Ising model on the rectangular lattice, with J₁, J₂, J₃, J₄, J₆ and J₇

The infinite rectangular lattice consists of the integer points (x, y), with metric R² = x² + 2y². Each site has a spin σ = ±1, and H = Σ J σᵢσⱼ, counting each pair once, with couplings labelled by symmetry class.

class | R² | example | pairs per site
1 | 1 | (0,0) to (1,0) | 1
2 | 2 | (0,0) to (0,1) | 1
3 | 3 | (0,0) to (1,1) | 2
4 | 4 | (0,0) to (2,0) | 1
6 | 8 | (0,0) to (0,2) | 1
7 | 9 | (0,0) to (1,2) | 2

Bound the ground-state energy per site, E₀, for (J₁, J₂, J₃, J₄, J₆, J₇) = (12, 8, 5, 3, −1, −1), (4, 3, −4, 3, 3, −2), (6, −6, 4, 5, 4, −3), (−3, 1, 3, 3, 1, 2), (3, −1, 1, 1, 1, −1), (−8, −9, 4, 5, −9, −2), (6, −1, −1, 1, −1, 1) and (−4, 1, 1, −1, 1, 1).

With spatial averages C = ⟨σᵢσⱼ⟩, the energy per site is E = J₁C₁ + J₂C₂ + 2J₃C₃ + J₄C₄ + J₆C₆ + 2J₇C₇. An inequality that holds in every state of a small cluster can be averaged over all the cluster's symmetry images. That makes it a linear constraint on these moments in any configuration, periodic or not. Below, a, b, c, … are the values on a cluster's sites, in order, and brackets give the classes of their pairs. Each step adds a constraint that the last optimum violates, and minimizes E again. The steps were picked from a wider search, with the final certificate known.

For (12, 8, 5, 3, −1, −1), E = 12C₁ + 8C₂ + 10C₃ + 3C₄ − C₆ − 2C₇. Term by term, E ≥ −36 at the moments (C₁, C₂, C₃, C₄, C₆, C₇) = (−1, −1, −1, −1, 1, 1).
On the right triangle a (0,0), b (1,0), c (0,1) [ab in class 1; ac in 2; bc in 3], ⟨(a+b+c)²⟩ = 3 + 2C₁ + 2C₂ + 2C₃ ≥ 1, as the sum is odd, so L₁ = 1 + C₁ + C₂ + C₃ ≥ 0. It was −2 at the last optimum; now linear programming gives E ≥ −20 at (−1, 1, −1, −1, 1, 1).
On the straight row a (0,0), b (1,0), c (2,0) [ab, bc in 1; ac in 4], (a+b+c)² ≥ 1 gives L₂ = 1 + 2C₁ + C₄ ≥ 0. It was −2; now E ≥ −16 at (0, 0, −1, −1, 1, 1).
On (0,0), (2,0), (1,2) [ab in 4; ac, bc in 7], (a+b−c)² ≥ 1 gives L₃ = 1 + C₄ − 2C₇ ≥ 0. It was −2; now E ≥ −14 at (−1, 1, −1, 1, 1, 1).
On (0,0), (1,0), (0,2) [ab in 1; ac in 6; bc in 7], (a+b−c)² ≥ 1 gives L₄ = 1 + C₁ − C₆ − C₇ ≥ 0. It was −2, but (0, 0, −1, −1, 1, 0) still reaches −14.
On (0,0), (2,0), (1,1) [ac, bc in 3; ab in 4], (a+b+c)² ≥ 1 gives L₅ = 1 + 2C₃ + C₄ ≥ 0. It was −2; now E ≥ −12 at (−1, 1, −1, 1, −1, 1).
The certificate is E + 12 = 8L₁ + (3/2)L₂ + (1/2)L₃ + L₄ + L₅, in which no term is negative. From above, a search of periodic cells suggests σ = −1 only where x + 2y ≡ 0, 1 mod 4 (4-site cell). Per cell 2 of 4, 4 of 4, 4 of 8, 4 of 4, 0 of 4 and 4 of 8 pairs are antiparallel, and the moments are (0, −1, 0, −1, 1, 0), so E₀ = −12.
Relative to the ordering energy (a uniformly random configuration’s energy minus this one’s), 12, the gap went 200%, 67%, 33%, 17%, 17%, 0, and dropping one constraint reopens it to 133% (L₁), 25% (L₂), 8.3% (L₃), 17% (L₄) or 17% (L₅). The simpler choice of σ = −1 only where x ≡ 0 mod 2 (2-site cell) has moments (−1, 1, −1, 1, 1, −1), so the certificate's nonzero term is L₃ = 4, and it lies (1/2)·4 = 2 above the lower bound.

For (4, 3, −4, 3, 3, −2), E = 4C₁ + 3C₂ − 8C₃ + 3C₄ + 3C₆ − 4C₇. With L₁ to L₅, E ≥ −19 at (−1, −1, 1, 1, −1, 1).
On (0,0), (1,1), (0,2) [ab, bc in 3; ac in 6], (a−b+c)² ≥ 1 gives L₆ = 1 − 2C₃ + C₆ ≥ 0. It was −2; now E ≥ −11 at (−1/2, −1, 1/2, 0, 0, 1/2).
On (0,0), (0,1), (1,2) [ab in 2; bc in 3; ac in 7], (a+b−c)² ≥ 1 gives L₇ = 1 + C₂ − C₃ − C₇ ≥ 0. It was −1; now E ≥ −9 at (0, −1, 0, −1, −1, 0).
On (0,0), (0,1), (0,2) [ab, bc in 2; ac in 6], (a+b+c)² ≥ 1 gives L₈ = 1 + 2C₂ + C₆ ≥ 0. It was −2; now E ≥ −17/2 at (0, −1/2, 1/2, −1, 0, 0).
On the sites of L₅, (a+b−c)² ≥ 1 gives L₉ = 1 − 2C₃ + C₄ ≥ 0. It was −1; now E ≥ −25/3 at (−1/3, −1/3, 1/3, −1/3, −1/3, 1/3).
The certificate is E + 25/3 = 2L₂ + (5/6)L₃ + (8/3)L₆ + (7/3)L₇ + (1/3)L₈ + (1/6)L₉. Take σ = −1 only where x − y ≡ 0 mod 3 (3-site cell). Per cell 2 of 3, 2 of 3, 2 of 6, 2 of 3, 2 of 3 and 2 of 6 pairs are antiparallel, which matches the optimum, so E₀ = −25/3.
Relative to the ordering energy, 25/3, the gap went 128%, 32%, 8.0%, 2.0%, 0, and dropping one constraint reopens it to 32% (L₂), 20% (L₃), 56% (L₆), 14% (L₇), 8.0% (L₈) or 2.0% (L₉). For general couplings the multipliers are J₁/2 on L₂, (2J₃ + 2J₄ + 2J₆ − J₁ − J₂ − 4J₇)/6 on L₃, (J₁ − 2J₂ − 2J₃ − 2J₄ + 4J₆ − 2J₇)/6 on L₆, (J₁ + J₂ − 2J₃ − 2J₄ − 2J₆ − 2J₇)/3 on L₇, (2J₂ + 2J₃ + 2J₄ + 2J₆ + 2J₇ − J₁)/6 on L₈ and (J₂ + 4J₄ + 4J₇ − 2J₁ − 2J₃ − 2J₆)/6 on L₉. Varying J₃ alone, the proof holds for −5 ≤ J₃ ≤ −7/2. Above −7/2 the structure is beaten by σ = −1 only where 2x + y ≡ 0, 1 mod 4 (4-site cell), with moments (−1, 0, 0, 1, −1, 1).

For (6, −6, 4, 5, 4, −3), E = 6C₁ − 6C₂ + 8C₃ + 5C₄ + 4C₆ − 6C₇. With L₁ to L₉, E ≥ −25 at (−1, 1, −1, 1, −1, 1).
On the sites of L₇, (b+c−a)² ≥ 1 gives L₁₀ = 1 − C₂ + C₃ − C₇ ≥ 0. It was −2; now E ≥ −15 at (0, 1, 0, −1, −1, 0).
On the sites of L₈, (a−b+c)² ≥ 1 gives L₁₁ = 1 − 2C₂ + C₆ ≥ 0. It was −2; now E ≥ −14 at (−1/2, 0, −1/2, 0, −1, 1/2).
On the sites of L₆, (a+b+c)² ≥ 1 gives L₁₂ = 1 + 2C₃ + C₆ ≥ 0. It was −1; now E ≥ −35/3 at (−1/3, 1/3, −1/3, −1/3, −1/3, 1/3).
The certificate is E + 35/3 = 3L₂ + (5/3)L₃ + (1/3)L₅ + (8/3)L₁₀ + (5/3)L₁₁ + (7/3)L₁₂. Take σ = −1 only where 2x − y ≡ 0, 1, 2 mod 6 (6-site cell). Per cell 4 of 6, 2 of 6, 8 of 12, 4 of 6, 4 of 6 and 4 of 12 pairs are antiparallel, which matches the optimum, so E₀ = −35/3.
Relative to the ordering energy, 35/3, the gap went 114%, 29%, 20%, 0, and dropping one constraint reopens it to 34% (L₂), 29% (L₃), 2.9% (L₅), 11% (L₁₀), 29% (L₁₁) or 20% (L₁₂). As C₂ = 1/3 + (1/6)L₃ − (1/6)L₅ − (1/3)L₁₀ − (1/3)L₁₁ + (1/3)L₁₂, any configuration within ε of E₀ has 1/3 − (1/2)ε ≤ C₂ ≤ 1/3 + (1/7)ε.

For (−3, 1, 3, 3, 1, 2), E = −3C₁ + C₂ + 6C₃ + 3C₄ + C₆ + 4C₇. With L₁ to L₁₂, E ≥ −11 at (1, 0, 0, −1, −1, −1).
On the sites of L₂, (a−b+c)² ≥ 1 gives L₁₃ = 1 − 2C₁ + C₄ ≥ 0. It was −2; now E ≥ −10 at (1, −1, −1, 1, 1, −1).
On the sites of L₇, (a+b+c)² ≥ 1 gives L₁₄ = 1 + C₂ + C₃ + C₇ ≥ 0. It was −2; now E ≥ −8 at (1, 1, −1, 1, 1, −1).
On the sites of L₄, (b+c−a)² ≥ 1 gives L₁₅ = 1 − C₁ − C₆ + C₇ ≥ 0. It was −2, but (1/3, 1/3, −1/3, −1/3, −1/3, −1) still reaches −8.
On the sites of L₃, (a+b+c)² ≥ 1 gives L₁₆ = 1 + C₄ + 2C₇ ≥ 0. It was −4/3; now E ≥ −13/2 at (1/2, 0, −1/2, 0, 0, −1/2).
On a (−1,0), b (0,0), c (1,0), d (0,1), e (0,2) [ab, bc in 1; bd, de in 2; ad, cd in 3; ac in 4; be in 6; ae, ce in 7], ⟨(a−b+c+d+e)²⟩ = 5 − 4C₁ + 4C₃ + 2C₄ − 2C₆ + 4C₇ ≥ 1, so L₁₇ = 2 − 2C₁ + 2C₃ + C₄ − C₆ + 2C₇ ≥ 0. It was −1; now E ≥ −6 at (1/3, −1/3, −1/3, −1/3, −1/3, −1/3).
The certificate is E + 6 = (1/2)L₅ + (3/2)L₁₂ + L₁₃ + L₁₄ + L₁₆ + (1/2)L₁₇. Take σ = −1 only where x − 2y ≡ 0, 1, 2 mod 6 (6-site cell). Per cell 2 of 6, 4 of 6, 8 of 12, 4 of 6, 4 of 6 and 8 of 12 pairs are antiparallel, which matches the optimum, so E₀ = −6.
Relative to the ordering energy, 6, the gap went 83%, 67%, 33%, 33%, 8.3%, 0, and dropping one constraint reopens it to 8.3% (L₅), 25% (L₁₂), 17% (L₁₃), 33% (L₁₆) or 8.3% (L₁₇). Dropping just L₁₄ costs nothing. For general couplings the multipliers are (2J₁ + J₂ + 2J₃ + 4J₄ − 2J₆ − 4J₇)/6 on L₅, (2J₃ + 4J₆ + 2J₇ − J₁ − 2J₂ − 2J₄)/6 on L₁₂, (J₂ + J₄ + J₆ − J₁ − J₃ − J₇)/3 on L₁₃, J₂ on L₁₄, (J₁ − J₂ − 2J₃ + 2J₄ + 2J₆ + 4J₇)/6 on L₁₆ and (2J₃ + 2J₇ − J₁ − 2J₂ − 2J₄ − 2J₆)/6 on L₁₇. Varying J₂ alone, the proof holds for 0 ≤ J₂ ≤ 5/2.

For (3, −1, 1, 1, 1, −1), E = 3C₁ − C₂ + 2C₃ + C₄ + C₆ − 2C₇. With L₁ to L₁₇, E ≥ −5 at (−1, 0, 0, 1, −1, 1).
The certificate is E + 5 = (1/2)L₁ + L₂ + (3/2)L₁₀ + (1/2)(1 + C₁) + (1 + C₆) + (1/2)(1 − C₇). Take σ = −1 only where 2x + y ≡ 0, 1 mod 4 (4-site cell). Per cell 4 of 4, 2 of 4, 4 of 8, 0 of 4, 4 of 4 and 0 of 8 pairs are antiparallel, which matches the optimum, so E₀ = −5.
Relative to the ordering energy, 5, dropping one constraint reopens the gap to 6.7% (L₂). Dropping just L₁ or L₁₀ costs nothing. As C₃ = (1/2)L₁ + (1/2)L₁₀ − (1/2)(1 + C₁) − (1/2)(1 − C₇), any configuration within ε of E₀ has −ε ≤ C₃ ≤ ε.

For (−8, −9, 4, 5, −9, −2), E = −8C₁ − 9C₂ + 8C₃ + 5C₄ − 9C₆ − 4C₇. With L₁ to L₁₇, E ≥ −23 at (0, 1, 0, −1, 1, 0).
The certificate is E + 23 = (3/2)L₅ + 5L₁₀ + (7/2)L₁₃ + L₁₅ + 4(1 − C₂) + 8(1 − C₆). Take σ = −1 only where x ≡ 0, 1 mod 4 (4-site cell). Per cell 2 of 4, 0 of 4, 4 of 8, 4 of 4, 0 of 4 and 4 of 8 pairs are antiparallel, which matches the optimum, so E₀ = −23.
Relative to the ordering energy, 23, dropping one constraint reopens the gap to 43% (L₁₀). Dropping just L₅, L₁₃ or L₁₅ costs nothing. The simpler choice of σ = +1 everywhere has moments (1, 1, 1, 1, 1, 1), so the certificate's nonzero term is L₅ = 4, and it lies (3/2)·4 = 6 above the lower bound.

For (6, −1, −1, 1, −1, 1), E = 6C₁ − C₂ − 2C₃ + C₄ − C₆ + 2C₇. With L₁ to L₁₇, E ≥ −11 at (−1, 1, 1, 1, 1, −1).
On the sites of L₁, (a+b−c)² ≥ 1 gives L₁₈ = 1 + C₁ − C₂ − C₃ ≥ 0. It was −2; now E ≥ −9 at (−1, −1, 1, 1, 1, −1).
The certificate is E + 9 = L₂ + L₁₈ + 3(1 + C₁) + (1 − C₃) + (1 − C₆) + 2(1 + C₇). Take σ = −1 only where x + y ≡ 0 mod 2 (2-site cell). Per cell 2 of 2, 2 of 2, 0 of 4, 0 of 2, 0 of 2 and 4 of 4 pairs are antiparallel, which matches the optimum, so E₀ = −9.
Relative to the ordering energy, 9, the gap went 22%, 0, and dropping one constraint reopens it to 22% (L₁₈). Dropping just L₂ costs nothing. The simpler choice of σ = +1 everywhere has moments (1, 1, 1, 1, 1, 1), so the certificate's nonzero terms are L₂ = 4, 1 + C₁ = 2 and 1 + C₇ = 2, and it lies 4 + 3·2 + 2·2 = 14 above the lower bound.

For (−4, 1, 1, −1, 1, 1), E = −4C₁ + C₂ + 2C₃ − C₄ + C₆ + 2C₇. With L₁ to L₁₈, E ≥ −8 at (1, 0, 0, 1, −1, −1).
The certificate is E + 8 = (1/4)L₈ + (3/4)L₁₂ + (1/2)L₁₄ + 4(1 − C₁) + (1 − C₄) + (3/2)(1 + C₇). Take σ = −1 only where y ≡ 0, 1 mod 4 (4-site cell). Per cell 0 of 4, 2 of 4, 4 of 8, 0 of 4, 4 of 4 and 8 of 8 pairs are antiparallel, which matches the optimum, so E₀ = −8.
For general couplings the multipliers are (J₂ − 2J₃ + 2J₆)/4 on L₈, (2J₃ + 2J₆ − J₂)/4 on L₁₂, (J₂ + 2J₃ − 2J₆)/2 on L₁₄, −J₁ on (1 − C₁), −J₄ on (1 − C₄) and (2J₆ + 4J₇ − J₂ − 2J₃)/2 on (1 + C₇). Varying J₃ alone, the proof holds for 1/2 ≤ J₃ ≤ 3/2.

The searches whose results were kept took 0.7 s.